Choosing N-representability conditions beyond P, Q and G: two C–C π bonds and one C–C σ bond of triacetylene with its C4–C5 bond stretched to 2.90 Å

Triacetylene (C₆H₂, SMILES C#CC#CC#C, with its heavy atoms numbered from the left), with its C4–C5 bond stretched from 1.35 to 2.90 Å. Bond lengths in Å: C3–C4 1.22; C5–C6 1.21. We keep 6 electrons in 6 delocalized RHF/6-31G orbitals, named by their main parts, and freeze the other 32. Filled in the mean field: 1 = σ(C4–C5), 2 = π(C3–C4) + π(C5–C6), 3 = π(C3–C4) − π(C5–C6). Empty: 4 = σ*(C4–C5), 5 = π*(C5–C6), 6 = π*(C3–C4).

H = Σ h_pq E_pq + ½ Σ (pq|rs)(E_pq E_rs − δ_qr E_ps), where E_pq = a_p†a_q + b_p†b_q, and a and b annihilate up and down electrons. Our bounds are for this finite model, defined by these rounded integrals, with h_pq = h_qp, (pq|rs) = (qp|rs) = (rs|pq) and all others zero. Repulsion integrals under 8 were replaced by their mean field. All energies are in millihartree.
h11 = −2020, h22 = −1739, h33 = −1729, h44 = −1966, h55 = −1402, h66 = −1384, h14 = 5, h23 = 3, h25 = −119, h26 = 90, h35 = 118, h36 = 129, h56 = −5
(11|11) = 442, (11|22) = 287, (11|33) = 282, (11|44) = 462, (11|55) = 298, (11|66) = 306, (22|22) = 333, (22|33) = 272, (22|44) = 301, (22|55) = 247, (22|66) = 368, (33|33) = 337, (33|44) = 304, (33|55) = 369, (33|66) = 249, (44|44) = 503, (44|55) = 326, (44|66) = 321, (55|55) = 445, (55|66) = 202, (66|66) = 447
(12|12) = 15, (13|13) = 12, (14|14) = 195, (15|15) = 22, (16|16) = 22, (23|23) = 143, (24|24) = 13, (25|25) = 48, (26|26) = 92, (34|34) = 13, (35|35) = 95, (36|36) = 48, (45|45) = 21, (46|46) = 22, (56|56) = 68
(11|25) = 60, (11|26) = −50, (11|35) = −49, (11|36) = −61, (22|14) = 48, (22|23) = 66, (22|35) = −14, (22|56) = −43, (33|14) = −50, (33|23) = −68, (33|36) = −9, (33|56) = 47, (44|14) = −8, (44|25) = 69, (44|26) = −53, (44|35) = −60, (44|36) = −69, (55|14) = −103, (55|23) = −129, (55|26) = −10, (55|36) = −12, (55|56) = 92, (66|14) = 103, (66|23) = 127, (66|35) = −19, (66|56) = −89
(12|15) = 13, (12|16) = −10, (12|34) = 12, (12|46) = −16, (13|15) = −8, (13|16) = −10, (13|24) = 11, (13|45) = 14, (14|23) = 105, (14|25) = −14, (14|26) = −48, (14|35) = 44, (14|36) = −9, (14|56) = −77, (15|34) = 14, (15|45) = −17, (15|46) = −14, (16|24) = −13, (16|45) = −11, (16|46) = 18, (23|26) = 8, (23|35) = −11, (23|56) = −96, (24|45) = 11, (24|46) = −9, (25|26) = −19, (25|35) = −53, (25|36) = −40, (26|35) = −34, (26|36) = 51, (34|45) = −10, (34|46) = −12, (35|36) = 21

How cheaply can we bound the energy E of the lowest singlet to within 3? The variational 2-RDM (two-electron reduced density matrix) lower bound, or bootstrap, is a semidefinite program. Its unknowns are the one- and two-body moments (expectation values), and it minimizes ⟨H⟩ under conditions that the true state meets. The moments that it finds, the minimizer, need not be those of any state. They can be taken real, and averaged over spin rotations and the changes of orbitals' signs that leave H unchanged. We start with the sum rules ⟨N⟩ = 6, ⟨E_pq N⟩ = 6⟨E_pq⟩ and ⟨S²⟩ = 0, and with ⟨O†O⟩ ≥ 0 for every O that removes two electrons (the P condition), adds two (Q) or moves one (G). At each step we try further conditions, going on to larger ones, up to a limit, if none gains much. We shortlist them by their results, and from that list keep the cheapest that meets the target, or else the cheapest that gains at least nine tenths as much as the best.

For orbital 1, say, α1 = a1†a1, β1 = b1†b1, α1′ = 1 − α1, n1 = E11, m1 = 2 − n1, S1 is its spin, and z1, s1 and d1 project on zero, single and double occupation. A configuration lists the number of electrons in each orbital. The upper bound comes from a truncated configuration-interaction (CI) trial state, here multireference CISD (up to two electrons moved from 222000 or 022200), at −6990.51. Its main configurations, with their weights rounded down, are 222000 76.1%, 022200 16.6%, 220020 1.1%, 121110 0.88%, 202002 0.85%, 112101 0.80%. We build several such states with the help of full CI, which is affordable here, and pick one with a small error. Full CI also guides the search, by showing how much is left to gain. Numbers are computed in floating point unless they are called proved. Proved bounds are rounded outwards. Unproved energies and gains can be off by 1 in their last digit, as we round them so that they add up. Working uses the printed numbers, an expectation value given without working uses the unrounded moments, and a 0 may be a small number rounded.

Step 1. P, Q and G give −7002.71, which leaves a gap of 12.20. We show a few of the moments, rounded, in units of 10⁻⁴. We mostly pick ones that differ a lot from the trial state's, or that a test below depends on.
moment | meaning | trial state | minimizer
d4 | σ*(C4–C5) doubly occupied | 1768 | 1726
d5 | π*(C5–C6) doubly occupied | 245 | 353
m3 | holes in orbital 3 | 662 | 974
m1n4 | holes in σ(C4–C5) times electrons in σ*(C4–C5) | 7244 | 7295
S1·S2 | spin correlation of σ(C4–C5) and orbital 2 | −61 | −105
S3·S4 | spin correlation of orbital 3 and σ*(C4–C5) | −17 | −152
E41E62 | electrons from σ(C4–C5) to σ*(C4–C5) and from orbital 2 to π*(C3–C4) | 664 | 1282
Against the trial state, the minimizer changes the terms of H that move no electrons by +14.3. Among the others, it saves most on moving two electrons from σ(C4–C5) and orbital 2 to σ*(C4–C5) and π*(C3–C4) (−6.7), then a pair from orbital 3 to π*(C5–C6) (−3.3), then two electrons from orbitals 2 and 3 to π*(C5–C6) (−2.7).
With K = n4 + n5 + n6 electrons excited, ⟨K(K − 1)⟩/⟨K⟩ would be 1 for double excitations alone. It is 1.17 in the trial state and 1.46 in the minimizer, whose excitations come in larger bunches.

To find the numbered tests, we scan thousands of simple inequalities at the minimizer, and pick a few that it breaks, favouring short ones with a large estimated gain. For contrast, we sometimes add one that it meets.

(1) X = n4 − m1, the electrons in σ(C4–C5) and σ*(C4–C5) less 2, takes integer values, so X² ≥ X.
⟨X⟩ = ⟨n4 − m1⟩ = 3923 − 3685 = 238
⟨X²⟩ = ⟨m1 + n4 + 2 z1 + 2 d4 − 2 m1n4⟩ = 3685 + 3923 + 2(1776) + 2(1726) − 2(7295) = 22
⟨½X(X − 1)⟩ = ½(22) − ½(238) = −108, which is impossible. The trial state gives 4.3.

(2) An odd number of electrons in σ(C4–C5) and σ*(C4–C5) leaves a net spin. With Y = m1 − n4 + 1 and T = S1 − S4 − 2 S5 − 2 S6, Y + 2Tz is odd, so its square is at least 1, and averaging over rotations gives 3Y² + 4T² ≥ 3.
⟨Y²⟩ = ⟨1 + 3 m1 − n4 + 2 z1 + 2 d4 − 2 m1n4⟩ = 10000 + 3(3685) − 3923 + 2(1776) + 2(1726) − 2(7295) = 9546
⟨T²⟩ = ⟨¾ s1 + ¾ s4 + 3 s5 + 3 s6 − 2 S1·S4 − 4 S1·S5 − 4 S1·S6 + 4 S4·S5 + 4 S4·S6 + 8 S5·S6⟩ = ¾(132) + ¾(472) + 3(162) + 3(175) − 2(7) − 4(4) − 4(49) + 4(−73) + 4(−99) + 8(−64) = 38
⟨3Y² + 4T² − 3⟩ = 3(9546) + 4(38) − 30000 = −1210, which is impossible. The trial state gives 1467. Mixing in 1210/2677 ≈ 45% of the trial state would repair it, so alone it can close at most that much of the gap.

(3) W = 2 S1·S2 + S1·S3 vanishes unless σ(C4–C5) has an unpaired electron. If only orbital 2 has one too, W ≥ −3/2, and if only 3 has, W ≥ −¾. If both have, W is ¾ in the quartet and −¾ ± ½√3 in the doublets. So, rounding down, W ≥ −(13/8) s1.
⟨(13/8) s1 + 2 S1·S2 + S1·S3⟩ = (13/8)(132) + 2(−105) + (−55) = −50.5, which is impossible. The trial state gives 98.

Erdahl's T1 condition is ⟨O†O + OO†⟩ ≥ 0 for any sum O of products of three annihilators. The three-body terms cancel. T2 is like T1, but for products of a creator followed by two annihilators. T2′ extends T2 by letting each of its two squares add its own single annihilators, on any of the same orbitals, to O. Braces limit O to some orbitals. Three sets in braces give the orbitals for each of O's three factors. We can ask that a few orbitals have a positive reduced density matrix, with only the electron numbers and spins that the other orbitals can complete. Its higher moments are new unknowns, shared with any other condition on those orbitals.
A condition's cost is its number of Lagrange multipliers: one for an equation or inequality, and r(r + 1)/2 for each spin block with r rows, which makes 2034 for P, Q and G. Its least eigenvalue is that of its matrix at the current minimizer, in the moments' units, with a row for each distinct product of operators. Its gain is the rise in the bound when we add it and solve again. A density matrix has a row for each allowed state. Higher moments are chosen to make the least eigenvalue as large as possible, even where kept conditions share them.
To search for good orbitals for a type of condition, we estimate the gains of many choices, solve with up to three of the most promising, and list the best. Other candidates may just take the orbitals of a numbered test. In all we solve with 31 conditions, and list 12. From a long list like this one we also drop some at random, but never the best of all.
condition | cost | least eigenvalue | gain
(2) alone | 1 | – | 0.25
T1 on {1}{4,6}{4,6} | 11 | −87 | 0.48
(1) for every choice of orbitals | 15 | – | 0.37
density matrix of {1,4} | 15 | −20 | 0.39
T2 on {3,5}†{4}{1,4} | 24 | −82 | 0.14
density matrix of {1,2,3} | 105 | −1.1 | 0.11
density matrix of {4,5,6} | 105 | −3.6 | 0.59
T2 on {5,6}†{1,4}{5,6} | 172 | −59 | 0.67
T1 on {1,3,4,5} | 220 | −103 | 0.87
T2′ on {5,6}†{4}{2,5,6} | 231 | −59 | 0.61
T1 on {1,4}{2,3,5,6}{2,3,5,6} | 606 | −177 | 6.10
T2 on {2,3,5,6}†{1,4}{5,6} | 664 | −146 | 4.18
We keep T1 on {1,4}{2,3,5,6}{2,3,5,6}, and the gap falls to 6.10.

Step 2.
moment | meaning | trial state | minimizer
m1 | holes in σ(C4–C5) | 3711 | 3543
m2 | holes in orbital 2 | 596 | 775
m1m2 | holes in σ(C4–C5) times holes in orbital 2 | 284 | 377
n5n6 | electrons in π*(C5–C6) times electrons in π*(C3–C4) | 99 | 381
E41E62 | electrons from σ(C4–C5) to σ*(C4–C5) and from orbital 2 to π*(C3–C4) | 664 | 1443

(4) An odd number of electrons in σ(C4–C5), orbital 2 and σ*(C4–C5) leaves a net spin. With Y = m1 − m2 − n4 + 1 and T = S1 + S2 − S4, Y + 2Tz is odd, so 3Y² + 4T² ≥ 3.
⟨Y²⟩ = ⟨1 + 3 m1 − m2 − n4 + 2 z1 + 2 z2 + 2 d4 − 2 m1m2 − 2 m1n4 + 2 m2n4⟩ = 10000 + 3(3543) − 775 − 3712 + 2(1660) + 2(185) + 2(1740) − 2(377) − 2(7023) + 2(351) = 9214
⟨T²⟩ = ⟨¾ s1 + ¾ s2 + ¾ s4 + 2 S1·S2 − 2 S1·S4 − 2 S2·S4⟩ = ¾(223) + ¾(405) + ¾(232) + 2(−104) − 2(13) − 2(27) = 357
⟨3Y² + 4T² − 3⟩ = 3(9214) + 4(357) − 30000 = −930, which is impossible. The trial state gives 510.

(5) The spin of orbital 2 can couple to σ*(C4–C5) only while that holds one electron, and S2·S4 is −¾ in a singlet and ¼ in a triplet. So S2·S4 ≤ ¼ s4.
⟨¼ s4 − S2·S4⟩ = ¼(232) − 27 = 31, so it holds. The trial state gives 52.

(6) This tests the amplitude for moving an electron from π*(C5–C6) to π*(C3–C4) with the T2 operators u = b6†a4a6, v = b5†a4a6 and w = b6†a4a5, writing (u,v) for ⟨u†v + vu†⟩.
(u,u) = ⟨α4α6β6′ + α4′α6′β6⟩ = ⟨½ n6 − d6 + ⅔ S4·S6⟩ = ½(654) − 231 + ⅔(−100) ≈ 29.3
(v,v) = ⟨α4β5′α6 + α4′β5α6′⟩ = ⟨½ n5 − ¼ n4n5 + ¼ n4n6 − ¼ n5n6 + ⅓ S4·S5 + ⅓ S4·S6 + ⅓ S5·S6⟩ = ½(794) − ¼(306) + ¼(287) − ¼(381) + ⅓(−99) + ⅓(−100) + ⅓(−27) ≈ 222
(w,w) = ⟨α4α5β6′ + α4′α5′β6⟩ = ⟨½ n6 + ¼ n4n5 − ¼ n4n6 − ¼ n5n6 + ⅓ S4·S5 + ⅓ S4·S6 + ⅓ S5·S6⟩ = ½(654) + ¼(306) − ¼(287) − ¼(381) + ⅓(−99) + ⅓(−100) + ⅓(−27) ≈ 161
(u,v) = ⟨b6†b5 − b6†b5α4 − b6†b5α6⟩ = ⟨½ E65 − ½ E65n6 − ⅓ E65n4 − ⅙ E45E64⟩ = ½(40) − ½(−130) − ⅓(18) − ⅙(5) ≈ 78
(u,w) = ⟨a6†a5α4 − a6†a5β6⟩ = ⟨−½ E65n6 + ⅙ E65n4 − ⅙ E45E64⟩ = −½(−130) + ⅙(18) − ⅙(5) ≈ 67
(v,w) = ⟨−a6†b6†b5a5⟩ = ⟨−½ E65²⟩ = −½(117) = −58.5
For O = 2u − v − w, (O,O) = 4(29.3) + 222 + 161 − 4(78) − 4(67) + 2(−58.5) ≈ −197, which is impossible. The trial state gives 34.

Doublet or quartet limits O to that spin.
We solve with 18 conditions, and list 9.
condition | cost | least eigenvalue | gain
(6) with any coefficients | 6 | −34 | 0.23
T2 on {5,6}†{4}{5,6} | 46 | −53 | 0.36
density matrix of {1,4,6} | 105 | −3.4 | 0.91
(4) for every choice of orbitals | 120 | – | 0.11
doublet T2 on {2,3,5,6}†{1,4}{1,4} | 136 | −73 | 0.53
T1 on {1}{3,4,6}{1,3,4,5,6} | 192 | −49 | 0.33
quartet T2 on {1,4,5,6} | 300 | −54 | 0.46
T2 on {2,3,5,6}†{1,4}{5,6} | 664 | −56 | 0.55
T2′ on {2,4,5,6}†{4}{1,5,6} | 673 | −54 | 0.46
We keep the density matrix of {1,4,6}, and the gap falls to 5.19.

Step 3.
moment | meaning | trial state | minimizer
m1 | holes in σ(C4–C5) | 3711 | 3612
n4n5 | electrons in σ*(C4–C5) times electrons in π*(C5–C6) | 317 | 254
n5n6 | electrons in π*(C5–C6) times electrons in π*(C3–C4) | 99 | 421
S2·S5 | spin correlation of orbital 2 and π*(C5–C6) | −11 | −61
E41E62 | electrons from σ(C4–C5) to σ*(C4–C5) and from orbital 2 to π*(C3–C4) | 664 | 1133

(7) An odd number of electrons in σ(C4–C5), σ*(C4–C5) and π*(C5–C6) leaves a net spin. With Y = m1 − n4 − n5 + 1 and T = S1 − S4 − S5, Y + 2Tz is odd, so 3Y² + 4T² ≥ 3.
⟨Y²⟩ = ⟨1 + 3 m1 − n4 − n5 + 2 z1 + 2 d4 + 2 d5 − 2 m1n4 − 2 m1n5 + 2 n4n5⟩ = 10000 + 3(3612) − 3720 − 829 + 2(1707) + 2(1758) + 2(287) − 2(7070) − 2(318) + 2(254) = 9523
⟨T²⟩ = ⟨¾ s1 + ¾ s4 + ¾ s5 − 2 S1·S4 − 2 S1·S5 + 2 S4·S5⟩ = ¾(198) + ¾(204) + ¾(254) − 2(28) − 2(2) + 2(−106) = 220
⟨3Y² + 4T² − 3⟩ = 3(9523) + 4(220) − 30000 = −551, which is impossible. The trial state gives 520. So alone it can close at most 551/1071 ≈ 51% of the gap.

(8) This tests the amplitude for moving an electron from π*(C5–C6) to π*(C3–C4) with the T2 operators u = b6†a4a6, v = b5†a4a5, w = b5†a4a6 and x = b6†a4a5.
(u,u) = ⟨α4α6β6′ + α4′α6′β6⟩ = ⟨½ n6 − d6 + ⅔ S4·S6⟩ = 35
(v,v) = ⟨α4α5β5′ + α4′α5′β5⟩ = ⟨½ n5 − d5 + ⅔ S4·S5⟩ = 57
(w,w) = ⟨α4β5′α6 + α4′β5α6′⟩ = ⟨½ n5 − ¼ n4n5 + ¼ n4n6 − ¼ n5n6 + ⅓ S4·S5 + ⅓ S4·S6 + ⅓ S5·S6⟩ = 236
(x,x) = ⟨α4α5β6′ + α4′α5′β6⟩ = ⟨½ n6 + ¼ n4n5 − ¼ n4n6 − ¼ n5n6 + ⅓ S4·S5 + ⅓ S4·S6 + ⅓ S5·S6⟩ = 140
(u,v) = ⟨−a5†b6†b5a6⟩ = ⟨⅔ S5·S6⟩ = −23
(u,w) = ⟨b6†b5 − b6†b5α4 − b6†b5α6⟩ = ⟨½ E65 − ½ E65n6 − ⅓ E65n4 − ⅙ E45E64⟩ = 72
(u,x) = ⟨a6†a5α4 − a6†a5β6⟩ = ⟨−½ E65n6 + ⅙ E65n4 − ⅙ E45E64⟩ = 66
(v,w) = ⟨a6†a5α4 − a6†a5β5⟩ = ⟨−½ n5E65 + ⅙ E65n4 − ⅙ E45E64⟩ = −64
(v,x) = ⟨b6†b5 − b6†b5α4 − b6†b5α5⟩ = ⟨½ E65 − ½ n5E65 − ⅓ E65n4 − ⅙ E45E64⟩ = −58
(w,x) = ⟨−a6†b6†b5a5⟩ = ⟨−½ E65²⟩ = −52
For O = 2u − v − w − x, (O,O) = 4(35) + 57 + 236 + 140 − 4(−23) − 4(72) − 4(66) + 2(−64) + 2(−58) + 2(−52) = −235, which is impossible. The trial state gives 21.9.

We solve with 29 conditions, and list 12.
condition | cost | least eigenvalue | gain
(7) alone | 1 | – | 0.04
density matrix of {1,4,5} | 105 | −2.5 | 0.28
density matrix of {4,5,6} | 105 | −3.1 | 0.31
(8) for every choice of orbitals | 120 | – | 0.18
quartet T2 on {1,4,5,6} | 300 | −38 | 0.41
T2′ on {4,5,6} | 606 | −39 | 0.28
T2 on {2,3,5,6}†{1,4}{5,6} | 664 | −38 | 0.27
T2 on {4,5,6}†{1,4}{1,5,6} | 681 | −37 | 0.48
T1 on {1,5}{2,3,4}{1,4,5,6} | 686 | −52 | 0.53
T1 on {1,2,3,4,5} | 875 | −54 | 0.36
quartet T2 on {4,5,6}†{1,3,4,5,6}{2,3,4,5,6} | 1035 | −54 | 0.78
quartet T2 on {2,3,4,5,6} | 1275 | −63 | 0.66
We keep quartet T2 on {4,5,6}†{1,3,4,5,6}{2,3,4,5,6}, and the gap falls to 4.41.

Step 4.
moment | meaning | trial state | minimizer
m2 | holes in orbital 2 | 596 | 730
m3 | holes in orbital 3 | 662 | 829
n5 | electrons in π*(C5–C6) | 683 | 809
E41E53 | electrons from σ(C4–C5) to σ*(C4–C5) and from orbital 3 to π*(C5–C6) | −567 | −750
E41E62 | electrons from σ(C4–C5) to σ*(C4–C5) and from orbital 2 to π*(C3–C4) | 664 | 924
Against the trial state, the minimizer changes the terms of H that move no electrons by +9.7. Among the others, it saves most on moving two electrons from σ(C4–C5) and orbital 2 to σ*(C4–C5) and π*(C3–C4) (−2.8), then two electrons from σ(C4–C5) and orbital 3 to σ*(C4–C5) and π*(C5–C6) (−2.1), then an electron from σ(C4–C5) to σ*(C4–C5) (−1.8).

A triangle inequality says that the probabilities of an occupation pattern on three spin orbitals and of its opposite have a nonnegative sum.
We solve with 18 conditions, and list 9.
condition | cost | least eigenvalue | gain
quartet T2 on {1,2,3,4} | 300 | −5.2 | 0.01
T2 on {1,2,3} | 423 | 2.2 | 0.00
all triangle inequalities | 440 | 15 | 0.00
T1 on {2,3}{1,2,3}{1,3,4,5,6} | 583 | −14 | 0.22
density matrix of {1,4,5,6} | 860 | −0.67 | 0.52
quartet T2 on {2,3,4,5,6} | 1275 | −8.1 | 0.03
doublet T2 on {1,2,4,5,6}†{1,4}{4,5,6} | 1540 | −11 | 0.11
all of T1 | 2695 | −31 | 0.66
T2 on {1,2,3,4,5,6}†{1,4}{1,4,5,6} | 3093 | −20 | 0.16
The last addition has cut the gain of quartet T2 on {2,3,4,5,6} from 0.66 to 0.03. We keep all of T1, and the gap falls to 3.75.

Step 5.
moment | meaning | trial state | minimizer
m2 | holes in orbital 2 | 596 | 695
m3 | holes in orbital 3 | 662 | 780
n5 | electrons in π*(C5–C6) | 683 | 793
E41E62 | electrons from σ(C4–C5) to σ*(C4–C5) and from orbital 2 to π*(C3–C4) | 664 | 897
E51E43 | electrons from σ(C4–C5) to π*(C5–C6) and from orbital 3 to σ*(C4–C5) | −1183 | −1373

We solve with 7 conditions, and list 4.
condition | cost | least eigenvalue | gain
density matrix of {1,4,5,6} | 860 | −0.43 | 0.36
T2 on {1,4,5,6} | 2380 | −4.5 | 0.04
quartet T2 | 4095 | −7.8 | 0.14
T2′ on {1,2,3,4,5,6}†{1,4,6}{1,3,4,5} | 10263 | −50 | 0.78
We keep T2′ on {1,2,3,4,5,6}†{1,4,6}{1,3,4,5}, and the gap falls to 2.97.

These five additions cost 14704, and meet the target. Leaving out each addition in turn would lose 0.00, 0.04, 0.00, 0.69 and 0.78. So quartet T2 on {4,5,6}†{1,3,4,5,6}{2,3,4,5,6}, the costliest that the target can spare, could now be dropped, which would save 1035 and leave a gap of 2.97. For comparison, P, Q and G would leave 3.93 with all of T1 at a cost of 2695, or 2.42 with all of T2′ at a cost of 30201.

For the conditions that we kept, the Lagrange multipliers write H as a constant plus terms with nonnegative expectation values (a sum-of-squares certificate, too long to print). Rounding them and the trial state, checking in exact arithmetic and rounding the result outwards proves −6993.49 ≤ E ≤ −6990.51.
Evaluating the certificate in the trial state shows where the remaining gap is, rounded so as to add up: 0.90 in P, 0.12 in Q, 1.22 in G, 0.11 in T1 on {1,4}{2,3,5,6}{2,3,5,6}, 0.02 in the density matrix of {1,4,6}, 0.31 in all of T1 and 0.29 in T2′ on {1,2,3,4,5,6}†{1,4,6}{1,3,4,5}. The other condition has under 0.01. Full CI gives −6992.65, so 2.14 of the gap is the trial state's own error.